A correlation in the lattice gas on the stacked square–octagon lattice with two types of bond

The infinite stacked square–octagon lattice has sites A, B, C and D in each cell (x,y,z). With a bare letter meaning cell 0, the bonds of type 1 are the translates of A–B, A–C, A–D(0,−1,0), B–C(−1,0,0), B–D and C–D; those of type 2 are the translates of A–A(0,0,1), B–B(0,0,1), C–C(0,0,1) and D–D(0,0,1). Each site holds n = 0 or 1 particles. The Boltzmann weight has a factor (1/3)^(nᵢnⱼ) for each bond of type 1 and (3/2)^(nᵢnⱼ) for each bond of type 2. Bound ⟨nᵢnⱼ⟩ on sites C and C(0,0,1), averaged over the lattice's symmetries, in any periodic Gibbs state.

Bounds are rounded outwards (lower ones down, upper ones up), and the gaps between them come from the printed numbers.

Averaging over lattice symmetries keeps a state Gibbs. In a Gibbs state any finite set of free sites has Boltzmann probabilities given its boundary (the Dobrushin–Lanford–Ruelle equations), but the boundary's distribution is unknown. So any quantity's average lies between its least and greatest conditional mean, and terms that average to zero by symmetry may be added to it first. The tables give these conditional means, with one boundary state for each distinct row of means, and in each ⟨X⟩ is the wanted average.

Let site 0 = A be free, with the boundary 1 = B, 2 = C, 3 = D(0,−1,0), 4 = A(0,0,1), 5 = A(0,0,−1). Take X = (n₀n₄ + n₀n₅)/2, Y = (n₁ + n₂)/2, V = (n₄ + n₅)/2 and W = n₀. By symmetry ⟨Y⟩ = ⟨V⟩ and ⟨W⟩ = ⟨Y⟩.
boundary | odds 0:1 | X | Y | V | W | X + (13/40)(Y − V) + (1/15)(W − Y) | X + (4/5)(Y − V) + (4/7)(W − Y)
00000 | 1:1 | 0 | 0 | 0 | 1/2 | 0.033 | 0.286
00001 | 2:3 | 3/10 | 0 | 1/2 | 3/5 | 0.178 | 0.243
00011 | 4:9 | 9/13 | 0 | 1 | 9/13 | 0.413 | 131/455
00100 | 3:1 | 0 | 0 | 0 | 1/4 | 0.017 | 0.143
00101 | 2:1 | 1/6 | 0 | 1/2 | 1/3 | 0.026 | −0.043
00111 | 4:3 | 3/7 | 0 | 1 | 3/7 | 0.132 | −0.127
01000 | 3:1 | 0 | 1/2 | 0 | 1/4 | 0.146 | 0.257
01001 | 2:1 | 1/6 | 1/2 | 1/2 | 1/3 | 0.156 | 0.071
01011 | 4:3 | 3/7 | 1/2 | 1 | 3/7 | 0.261 | −0.012
01100 | 9:1 | 0 | 1/2 | 0 | 1/10 | 0.136 | 0.171
01101 | 6:1 | 1/14 | 1/2 | 1/2 | 1/7 | 0.048 | −0.133
01111 | 4:1 | 1/5 | 1/2 | 1 | 1/5 | 0.018 | −0.371
11000 | 9:1 | 0 | 1 | 0 | 1/10 | 0.265 | 0.286
11001 | 6:1 | 1/14 | 1 | 1/2 | 1/7 | 0.177 | −0.018
11011 | 4:1 | 1/5 | 1 | 1 | 1/5 | 0.147 | −0.257
11100 | 27:1 | 0 | 1 | 0 | 1/28 | 0.261 | 0.249
11101 | 18:1 | 1/38 | 1 | 1/2 | 1/19 | 0.126 | −0.115
11111 | 12:1 | 1/13 | 1 | 1 | 1/13 | 1/65 | −0.451
X + (13/40)(Y − V) + (1/15)(W − Y) is least at 11111, so ⟨X⟩ ≥ 1/65. X + (4/5)(Y − V) + (4/7)(W − Y) is greatest at 00011, so ⟨X⟩ ≤ 131/455.

Using every such identity gives a linear program for the boundary states' probabilities. Each row below adds one set of free sites, which replaces any that it contains. Gaps are relative to |⟨nᵢnⱼ⟩|, which is 0.144 at the last row's midpoint.
region added | unknowns | ⟨nᵢnⱼ⟩ ≥ | ⟨nᵢnⱼ⟩ ≤ | gap | time
each single site | 18 | 0.027 | 0.273 | 171% | 0.02 s
A, A(0,0,1) | 88 | 0.100 | 0.210 | 76% | 0.02 s
D(0,−1,0), A | 146 | 0.105 | 0.198 | 65% | 0.05 s
A, B | 234 | 0.111 | 0.197 | 60% | 0.1 s
D(0,−1,0), A, A(0,0,1) | 664 | 0.117 | 0.176 | 41% | 0.8 s
A, B, A(0,0,1) | 1,600 | 0.122 | 0.163 | 28% | 10 s
A, B, C, A(0,0,1) | 1,728 | 0.124 | 0.161 | 26% | 12 s
A, A(0,0,1), B(0,0,1), C(0,0,1), A(0,0,2) | 1,824 | 0.126 | 0.161 | 24% | 11 s

In row 4, the range is [0.001, 0.458] from one region and its own symmetries alone, [0.077, 0.233] with identities between single sites and [0.104, 0.197] with those between pairs. The largest shifts, in total variation, that each neighbour alone can cause in a site's distribution sum to as much as 3×4/15 + 2×1/10 = 1.00, so Dobrushin's criterion does not apply. With the weight (1/3)^(nᵢnⱼ) changed to w^(nᵢnⱼ), row 4 gives [0.066, 0.205] at w = 1/8, [0.081, 0.200] at w = 1/5, [0.159, 0.210] at w = 1/2 and [0.224, 0.248] at w = 2/3.